Ground-state bootstrap of two planar rotors with antiferromagnetic coupling

The angles φⱼ have period 2π, and nⱼ = −i ∂/∂φⱼ has no cut-off. H = 2n₁² + 2n₂² + V, with
  V = −6 cos 2φ₁ + 4 cos(φ₁ − φ₂) − 6 cos 2φ₂.
Bound the ground energy E₀ on both sides.

Bounds are rounded outwards (lower ones down, upper ones up). Gaps and growth factors come from the printed numbers.

The ground state is invariant under (φ₁, φ₂) → (−φ₁, −φ₂), (φ₁, φ₂) → (φ₁ + π, φ₂ + π) and (φ₁, φ₂) → (φ₂, φ₁). For an angle θ, write i[H, θ] = 2κm with [θ, m] = i, and V′ = i[m, V]. The stationarity of m sin tθ is the recursion 2κt⟨m cos tθ m⟩ = ⟨V′ sin tθ⟩ − ½κt³⟨cos tθ⟩. For instance, at t = 1:
  θ = 2φ₁: κ = 8, m = 0.5n₁, V′ = 6 sin 2φ₁ − 2 sin(φ₁ − φ₂)
    ⟨m cos θ m⟩ = (3 − 4⟨cos 2φ₁⟩ − ⟨cos(φ₁ + φ₂)⟩ − 3⟨cos 4φ₁⟩ + ⟨cos(3φ₁ − φ₂)⟩)/16
  θ = φ₁ − φ₂: κ = 4, m = 0.5n₁ − 0.5n₂, V′ = 6 sin 2φ₁ − 4 sin(φ₁ − φ₂) − 6 sin 2φ₂
    ⟨m cos θ m⟩ = −0.25 + 0.75⟨cos(φ₁ + φ₂)⟩ − 0.25⟨cos(φ₁ − φ₂)⟩ − 0.375⟨cos(3φ₁ − φ₂)⟩ + 0.25⟨cos(2φ₁ − 2φ₂)⟩ − 0.375⟨cos(φ₁ − 3φ₂)⟩

For a real periodic F, H is the local energy ε = (H exp F)/exp F plus a positive form in the operators ∂ⱼ − ∂ⱼF. Take
  F = 0.5 cos 2φ₁ − 0.2 cos(φ₁ − φ₂) + 0.5 cos 2φ₂
  ∂₁F = −sin 2φ₁ + 0.2 sin(φ₁ − φ₂)
  ∂₂F = −0.2 sin(φ₁ − φ₂) − sin 2φ₂
  ε = −2.08 − 2 cos 2φ₁ + 0.8 cos(φ₁ + φ₂) + 3.2 cos(φ₁ − φ₂) − 2 cos 2φ₂ + cos 4φ₁ − 0.4 cos(3φ₁ − φ₂) + 0.08 cos(2φ₁ − 2φ₂) − 0.4 cos(φ₁ − 3φ₂) + cos 4φ₂
A sum of squares proves ε ≥ −8.3, so E₀ ≥ −8.3. With more harmonics,
  F = 0.59 cos 2φ₁ − 0.04 cos(φ₁ + φ₂) − 0.25 cos(φ₁ − φ₂) + 0.59 cos 2φ₂ − 0.03 cos 4φ₁ − 0.03 cos 4φ₂
  ε = −2.9418 − 0.9968 cos 2φ₁ + 1.02 cos(φ₁ + φ₂) + 3.1888 cos(φ₁ − φ₂) − 0.9968 cos 2φ₂ + 0.4324 cos 4φ₁ − 0.1544 cos(3φ₁ + φ₂) − 0.5996 cos(3φ₁ − φ₂) + 0.0032 cos(2φ₁ + 2φ₂) + 0.125 cos(2φ₁ − 2φ₂) − 0.1544 cos(φ₁ + 3φ₂) − 0.5996 cos(φ₁ − 3φ₂) + 0.4324 cos 4φ₂ − 0.2832 cos 6φ₁ + 0.0096 cos(5φ₁ + φ₂) + 0.06 cos(5φ₁ − φ₂) + 0.0096 cos(φ₁ + 5φ₂) + 0.06 cos(φ₁ − 5φ₂) − 0.2832 cos 6φ₂ + 0.0144 cos 8φ₁ + 0.0144 cos 8φ₂
Now ε ≥ −7.33, so E₀ ≥ −7.33.

At level L, an operator O combines products of up to L of V's exponentials, and of up to L − 1 with one nⱼ. Every state has ⟨O†O⟩ ≥ 0, and the ground state is stationary and has ⟨O†[H, O]⟩ ≥ 0 too. The least and greatest ⟨H⟩ that they allow bound E₀, by exactly checked semidefinite duals. The gap is from the lower bound to the best trial energy, relative to the energy gained from V, −E₀ ≈ 6.50.

L | operators | lower, from ⟨O†O⟩ alone | lower | upper | gap | seconds
1 | 9 | −7.48 | −7.26 | none | 0.12 | 0.1
2 | 35 | −6.561 | −6.521 | 0.32 | 0.0031 | 0.4
3 | 85 | −6.5081 | −6.500970 | −0.38 | 1.1×10⁻⁵ | 3

Trial states give E₀ ≤ −6.452 (a product state) and E₀ ≤ −6.500899 (all |nⱼ| ≤ 15). With constraints left out at level 2:

restriction | lower | distance from the best trial energy grows by
no exponential multiplies an nⱼ | −6.68 | ×8.9
only multiples of one term's angle | −6.587 | ×4.3
no product of two exponentials | −6.65 | ×7.4
no new operator uses 2φ₁ or 2φ₂ | −6.99 | ×24
no new operator uses φ₁ − φ₂ | −6.63 | ×6.4

The constraints bound other means too. The last two columns are uncertified.

mean of | certified at level 2, with ⟨H⟩ ≤ the trial energy | an optimum of ⟨O†O⟩ ≥ 0 at level 1 | product state
cos(φ₁ − φ₂) | [−0.804, −0.779] | −0.65 | −0.78
cos 2φ₁ | [0.610, 0.625] | 0.65 | 0.62
n₁² | [0.993, 1.050] | 0.75 | 1.04
n₁n₂ | [−0.111, −0.080] | 0 within 10⁻⁴ | 0 within 10⁻⁴

Second-order perturbation theory gives −6.500000, which is provably too high. The harmonic approximation min V + ½Σω, with min V ≈ −16 and ω ≈ 9.80, 11.31, gives −5.445, which is provably too high.